A rotating quantum dot: 6 electrons (4 up, 2 down) with angular momentum 9 at coupling 1/2

In the 2D continuum and in oscillator units, 6 electrons (4 up, 2 down) have H = Σ (pᵢ² + rᵢ²)/2 + Σ 1/(2rᵢⱼ), with 15 pairs. Bound the lowest energy E with total angular momentum 9.

Final and intermediate bounds are rounded outwards (lower ones down, upper ones up), with their coefficients rounded in the safe direction. Gaps come from the printed bounds.

1. No repulsion. Angular momentum 9 takes at least 9 quanta, so E ≥ 9 + 6 = 15.

2. A tangent. 1/r is convex in r², so 1/r ≥ 3/(2d) − r²/(2d³) for any d > 0, which leaves a solvable oscillator. The sum of rᵢⱼ² is the particle number times the sum of squared distances from the centre of mass, so only the relative modes soften, to a frequency Ω. Here Ω² = 1 − 3/d³ and the constant is 11.25/d. The 9 quanta cost 1 each in the centre of mass and Ω < 1 otherwise, so with zero-point motion the oscillators give at least 1 + 14Ω. At and near the optimized d:
d = 2.2: Ω = √(1 − 3/2.2³) ≥ 0.8475 and E ≥ 1 + 14·0.8475 + 11.25/2.2 ≥ 17.978
d = 2.5: Ω = √(1 − 3/2.5³) ≥ 0.8988 and E ≥ 1 + 14·0.8988 + 11.25/2.5 ≥ 18.083
d = 3.1: Ω = √(1 − 3/3.1³) ≥ 0.9483 and E ≥ 1 + 14·0.9483 + 11.25/3.1 ≥ 17.905

3. A determinant. Fill the unit oscillator's orbitals, labelled by right and left circular quanta: (0,0) (1,0) (2,0) (3,0) for spin up; (1,0) (2,0) for spin down. The pair distribution follows from the form factors ⟨a|e^(ik·r)|b⟩, quoted without e^(−x/2), where x = k²/2. Each mode contributes the Laguerre polynomial Lₙ(y) on the diagonal, and the squared modulus (m!/n!)y^(n−m)[Lₘ^(n−m)(y)]² between m < n quanta, with y = x/2. The squared form factors between different orbitals are x/2 for (0,0)(1,0); x²/8 for (0,0)(2,0); x³/48 for (0,0)(3,0); x − x²/2 + x³/16 for (1,0)(2,0); 3x²/8 − x³/8 + x⁴/96 for (1,0)(3,0); 3x/2 − 3x²/2 + x³/2 − x⁴/16 + x⁵/384 for (2,0)(3,0).
The diagonal form factors sum to 6 − 9x/2 + 5x²/8 − x³/48, whose square is 36 − 54x + 111x²/4 − 47x³/8 + 37x⁴/64 − 5x⁵/192 + x⁶/2304.
Exchange removes the sum of all squared moduli, 4 + 3x²/2 − x³/2 + 11x⁴/96 − x⁵/96 + x⁶/2304 (spin up) and 2 − x + x²/2 − x³/8 + x⁴/64 (spin down).
Halving the rest, Σ⟨e^(ik·rᵢⱼ)⟩ = (15 − 53x/2 + 103x²/8 − 21x³/8 + 43x⁴/192 − x⁵/128)e^(−x). By Fourier transformation, xʲe^(−x) adds to ⟨rˢ⟩ the Gaussian's value times (−s/2)(1 − s/2)…(j − 1 − s/2).
In Σ⟨1/rᵢⱼ⟩ the powers of x count as 1, 1/2, 3/4, 15/8, … times √(π/2), which gives (15 − 53/4 + 309/32 − 315/64 + 1505/1024 − 945/4096)·√(π/2) ≤ 9.6799.
Its centre of mass isn't in the ground state, so the determinant is kept whole, with the oscillator energy 15, half of it kinetic.

4. The upper bound. Stretching that state by t gives ⟨H⟩ ≤ 15/(2t²) + 15t²/2 + 4.8400/t. At t = 1.08, E ≤ 19.660.

Result: 18.083 ≤ E ≤ 19.660. The gap is 33.8% of the trial energy's rise above step 1, 4.66.

The single tangent and the same determinant at other couplings, with gaps relative to the upper bound's rise above 15:
Coupling 0.1: 15.6303 ≤ 1 + 14·√(1 − 0.6/2.4³) + 2.25/2.4 ≤ E ≤ (15/2)(1.016² + 1/1.016²) + 0.96799/1.016 ≤ 15.9604, a gap of 34.4%
Coupling 0.3: 16.8703 ≤ 1 + 14·√(1 − 1.8/2.45³) + 6.75/2.45 ≤ E ≤ (15/2)(1.05² + 1/1.05²) + 2.90397/1.05 ≤ 17.8372, a gap of 34.1%
Coupling 0.75: 19.567 ≤ 1 + 14·√(1 − 4.5/2.56³) + 16.875/2.56 ≤ E ≤ (15/2)(1.11² + 1/1.11²) + 7.259925/1.11 ≤ 21.869, a gap of 33.5%
Coupling 1.25: 22.431 ≤ 1 + 14·√(1 − 7.5/2.7³) + 28.125/2.7 ≤ E ≤ (15/2)(1.18² + 1/1.18²) + 12.099875/1.18 ≤ 26.084, a gap of 33.0%
Coupling 2.5: 29.094 ≤ 1 + 14·√(1 − 15/2.95³) + 56.25/2.95 ≤ E ≤ (15/2)(1.33² + 1/1.33²) + 24.19975/1.33 ≤ 35.702, a gap of 31.9%

Second case. 6 electrons (3 up, 3 down) have H = Σ (pᵢ² + rᵢ²)/2 + Σ 1/(2rᵢⱼ), with 15 pairs.

1. No repulsion. As in the last case.

2. A tangent. As in the last case.

3. A determinant. Fill the unit oscillator's orbitals, labelled by right and left circular quanta: (0,0) (1,0) (2,0) for spin up; (1,0) (2,0) (3,0) for spin down. The squared form factors between different orbitals are x/2 for (0,0)(1,0); x²/8 for (0,0)(2,0); x − x²/2 + x³/16 for (1,0)(2,0); 3x²/8 − x³/8 + x⁴/96 for (1,0)(3,0); 3x/2 − 3x²/2 + x³/2 − x⁴/16 + x⁵/384 for (2,0)(3,0).
The diagonal form factors sum to 6 − 9x/2 + 5x²/8 − x³/48, whose square is 36 − 54x + 111x²/4 − 47x³/8 + 37x⁴/64 − 5x⁵/192 + x⁶/2304.
Exchange removes the sum of all squared moduli, 3 + 3x²/4 − x³/8 + x⁴/64 (spin up) and 3 − x + 5x²/4 − 13x³/24 + 11x⁴/96 − x⁵/96 + x⁶/2304 (spin down).
Halving the rest, Σ⟨e^(ik·rᵢⱼ)⟩ = (15 − 53x/2 + 103x²/8 − 125x³/48 + 43x⁴/192 − x⁵/128)e^(−x).
In Σ⟨1/rᵢⱼ⟩ the powers of x count as 1, 1/2, 3/4, 15/8, … times √(π/2), which gives (15 − 53/4 + 309/32 − 625/128 + 1505/1024 − 945/4096)·√(π/2) ≤ 9.7288.
Its centre of mass isn't in the ground state, so the determinant is kept whole, with the oscillator energy 15, half of it kinetic.

4. The upper bound. Stretching that state by t gives ⟨H⟩ ≤ 15/(2t²) + 15t²/2 + 4.8644/t. At t = 1.08, E ≤ 19.683.

Result: 18.083 ≤ E ≤ 19.683. The gap is 34.2% of the trial energy's rise above step 1, 4.683.

The single tangent and the same determinant at other couplings, with gaps relative to the upper bound's rise above 15:
Coupling 0.1: 15.6303 ≤ 1 + 14·√(1 − 0.6/2.4³) + 2.25/2.4 ≤ E ≤ (15/2)(1.016² + 1/1.016²) + 0.97288/1.016 ≤ 15.9652, a gap of 34.7%
Coupling 0.3: 16.8703 ≤ 1 + 14·√(1 − 1.8/2.45³) + 6.75/2.45 ≤ E ≤ (15/2)(1.05² + 1/1.05²) + 2.91864/1.05 ≤ 17.8512, a gap of 34.4%
Coupling 0.75: 19.567 ≤ 1 + 14·√(1 − 4.5/2.56³) + 16.875/2.56 ≤ E ≤ (15/2)(1.11² + 1/1.11²) + 7.2966/1.11 ≤ 21.902, a gap of 33.8%
Coupling 1.25: 22.431 ≤ 1 + 14·√(1 − 7.5/2.7³) + 28.125/2.7 ≤ E ≤ (15/2)(1.18² + 1/1.18²) + 12.161/1.18 ≤ 26.136, a gap of 33.3%
Coupling 2.5: 29.094 ≤ 1 + 14·√(1 − 15/2.95³) + 56.25/2.95 ≤ E ≤ (15/2)(1.33² + 1/1.33²) + 24.322/1.33 ≤ 35.794, a gap of 32.2%

Those upper bounds use this case's own determinant. H doesn't involve spin, so every level of the more polarized first case also occurs here, and its upper bounds carry over. At coupling 1/2 that improves 19.683 to E ≤ 19.660.